Casimir bounds for a Heisenberg magnet in a field on an infinite decorated chain of three sites per cell

Site i has spin sᵢ and spin vector Sᵢ (ħ = 1). H is the sum of h over all shifts of the site numbers by multiples of 3. Enclose the ground-state energy per cell, e₀, for
  h = S₁·S₃ + 4S₁·S₅ + S₂·S₃ + S₂·S₄ + S₂·S₆ + S₃·S₄ − 11(S₁ᶻ + S₂ᶻ + S₃ᶻ), with spin 1 on site 1; 3/2 on site 2; 2 on site 3

Bounds are rounded outwards (lower ones down, upper ones up). Percentages come from the rounded numbers as printed.

Giving each term its own lowest eigenvalue, e₀ ≥ −77. Larger blocks can do better, and the addition of angular momenta solves some of them. Translates of a term count as the same term.

If the spins of two groups of sites add up to p ≥ q, the scalar product of their spin vectors is at least −q(p + 1). Two groups of sites whose spins add up to p and q have, at total spin S, a scalar product of at least [S(S+1) − p(p+1) − q(q+1)]/2. When a block's field μ equals one of its allowed values of S, S(S+1)/2 − μS is least there. Allowing single bonds to take shares of the field, write h as the sum of the left sides in
  S₄·S₂ − (3/2)(S₂ + S₄)ᶻ ≥ (15/4 − 2 − 15/4)/2 − 9/4 = −13/4
  S₄·S₃ − 3(S₃ + S₄)ᶻ ≥ (12 − 2 − 6)/2 − 9 = −7
  (1/2)[S₁·S₃ − 2(S₁ + S₃)ᶻ] ≥ (1/2)[(6 − 2 − 6)/2 − 4] = −5/2
  (1/2)[S₁·S₃ − 3(S₁ + S₃)ᶻ] ≥ (1/2)[(12 − 2 − 6)/2 − 9] = −7/2
  (4/3)S₁·S₅ ≥ −(4/3)·1·(5/2) = −10/3
  (8/3)[S₁·S₅ − (3/2)(S₁ + S₅)ᶻ] ≥ (8/3)[(15/4 − 2 − 15/4)/2 − 9/4] = −26/3
  S₂·S₃ − (5/2)(S₂ + S₃)ᶻ ≥ (35/4 − 15/4 − 6)/2 − 25/4 = −27/4
  (1/2)[S₂·S₆ − (5/2)(S₂ + S₆)ᶻ] ≥ (1/2)[(35/4 − 15/4 − 6)/2 − 25/4] = −27/8
  (1/2)[S₂·S₆ − (7/2)(S₂ + S₆)ᶻ] ≥ (1/2)[(63/4 − 15/4 − 6)/2 − 49/4] = −37/8
The shared terms add up: −1·(3/2) − 1·3 − (1/2)·2 − (1/2)·3 − (8/3)·(3/2) = −11 for S₁ᶻ; −1·(3/2) − (8/3)·(3/2) − 1·(5/2) − (1/2)·(5/2) − (1/2)·(7/2) = −11 for S₂ᶻ; −1·3 − (1/2)·2 − (1/2)·3 − 1·(5/2) − (1/2)·(5/2) − (1/2)·(7/2) = −11 for S₃ᶻ; 1/2 + 1/2 = 1 for S₁·S₃, S₂·S₆; 4/3 + 8/3 = 4 for S₁·S₅. So e₀ ≥ −43.

Allowing stars (a site with some of its neighbours), write h as the sum of the left sides in
  S₄·S₃ − 2(S₃ + S₄)ᶻ ≥ (6 − 2 − 6)/2 − 4 = −5
  S₁·S₃ − 2(S₁ + S₃)ᶻ ≥ −5
  3[S₁·S₅ − (3/2)(S₁ + S₅)ᶻ] ≥ 3[(15/4 − 2 − 15/4)/2 − 9/4] = −39/4
  (1/6)[S₂·S₃ − (5/2)(S₂ + S₃)ᶻ] ≥ (1/6)[(35/4 − 15/4 − 6)/2 − 25/4] = −9/8
  (4/9)[S₂·S₃ − (7/2)(S₂ + S₃)ᶻ] ≥ (4/9)[(63/4 − 15/4 − 6)/2 − 49/4] = −37/9
  (11/18)[S₂·S₆ − (5/2)(S₂ + S₆)ᶻ] ≥ (11/18)[(35/4 − 15/4 − 6)/2 − 25/4] = −33/8
  (1/6)S₄·(S₂ + S₈) ≥ −(1/6)·1·4 = −2/3
  (5/6)[S₅·(S₁ + S₇) − (3/2)(S₁ + S₅ + S₇)ᶻ] ≥ (5/6)[(15/4 − 15/4 − 6)/2 − 9/4] = −35/8
  (7/18)[S₂·(S₃ + S₆) − (9/2)(S₂ + S₃ + S₆)ᶻ] ≥ (7/18)[(99/4 − 15/4 − 20)/2 − 81/4] = −553/72
Here −1·2 − 1·2 − 3·(3/2) − (5/6)·3 = −11 for S₁ᶻ; −1·2 − 1·2 − (1/6)·(5/2) − (4/9)·(7/2) − (11/18)·(5/2) − (7/18)·9 = −11 for S₃ᶻ; 3 + 1/6 + 5/6 = 4 for S₁·S₅; −3·(3/2) − (1/6)·(5/2) − (4/9)·(7/2) − (11/18)·(5/2) − (5/6)·(3/2) − (7/18)·(9/2) = −11 for S₂ᶻ; 1/6 + 4/9 + 7/18 = 1 for S₂·S₃; 11/18 + 7/18 = 1 for S₂·S₆; 1/6 + 5/6 = 1 for S₂·S₄. So e₀ ≥ −251/6 ≥ −41.8334.

Over all pairs of a group with total spin S, Σ Sᵢ·Sⱼ = [S(S+1) − Σ sᵢ(sᵢ+1)]/2. Allowing fully connected groups, write h as the sum of the left sides in
  (1/8)[S₄·S₃ − 3(S₃ + S₄)ᶻ] ≥ (1/8)[(12 − 2 − 6)/2 − 9] = −7/8
  (1/8)[S₁·S₃ − 3(S₁ + S₃)ᶻ] ≥ −7/8
  4[S₁·S₅ − (3/2)(S₁ + S₅)ᶻ] ≥ 4[(15/4 − 2 − 15/4)/2 − 9/4] = −13
  (3/8)[S₄·(S₃ + S₆) − 4(S₃ + S₄ + S₆)ᶻ] ≥ (3/8)[(20 − 2 − 20)/2 − 16] = −51/8
  (1/2)[S₂·(S₃ + S₆) − (9/2)(S₂ + S₃ + S₆)ᶻ] ≥ (1/2)[(99/4 − 15/4 − 20)/2 − 81/4] = −79/8
  (1/2)[S₂·S₃ + S₂·S₄ + S₃·S₄ − (5/2)(S₂ + S₃ + S₄)ᶻ] ≥ (1/2)[(35/4 − 15/4 − 6 − 2)/2 − 25/4] = −31/8
  (1/4)[S₂·S₄ + S₂·S₆ + S₄·S₆ − (5/2)(S₂ + S₄ + S₆)ᶻ] ≥ (1/4)[(35/4 − 15/4 − 2 − 6)/2 − 25/4] = −31/16
  (1/4)[S₂·S₄ + S₂·S₆ + S₄·S₆ − (7/2)(S₂ + S₄ + S₆)ᶻ] ≥ (1/4)[(63/4 − 15/4 − 2 − 6)/2 − 49/4] = −41/16
Here 1/8 + 3/8 + 1/2 = 1 for S₃·S₄; −(1/8)·3 − (1/8)·3 − 4·(3/2) − (3/8)·4 − (1/2)·(5/2) − (1/4)·(5/2) − (1/4)·(7/2) = −11 for S₁ᶻ; −(1/8)·3 − (1/8)·3 − (3/8)·8 − (1/2)·9 − (1/2)·(5/2) − (1/4)·(5/2) − (1/4)·(7/2) = −11 for S₃ᶻ; 1/8 + 3/8 + 1/4 + 1/4 = 1 for S₁·S₃; −4·(3/2) − (1/2)·(9/2) − (1/2)·(5/2) − (1/4)·(5/2) − (1/4)·(7/2) = −11 for S₂ᶻ; 1/2 + 1/2 = 1 for S₂·S₃; 1/2 + 1/4 + 1/4 = 1 for S₂·S₆, S₂·S₄. So e₀ ≥ −315/8 = −39.375. Allowing bipartite blocks (two groups with every bond between them) gains nothing.

For an upper bound, take the state, repeated every three sites, with
  S₁ and S₅ coupled to spin 3/2 up, with scalar product −1 and ⟨S₁ᶻ⟩ = 2/5, ⟨S₅ᶻ⟩ = 11/10
  S₃ᶻ = 2
The moments follow from a rule: if spins p and q are coupled to total spin S with Sᶻ = S, the first has the mean z component [S(S+1) + p(p+1) − q(q+1)]/(2S + 2). A bond between separate factors of the state gives ⟨Sᵢᶻ⟩⟨Sⱼᶻ⟩. This gives ⟨h⟩ = (2/5)·2 + 4·(−1) + (11/10)·2 + (11/10)·(2/5) + (11/10)·2 + 2·(2/5) − 11·(7/2) = −36.06.

Hence −39.375 ≤ e₀ ≤ −36.06, a gap of 9.2% of the trial energy's depth below the spectrum's mean (at 0).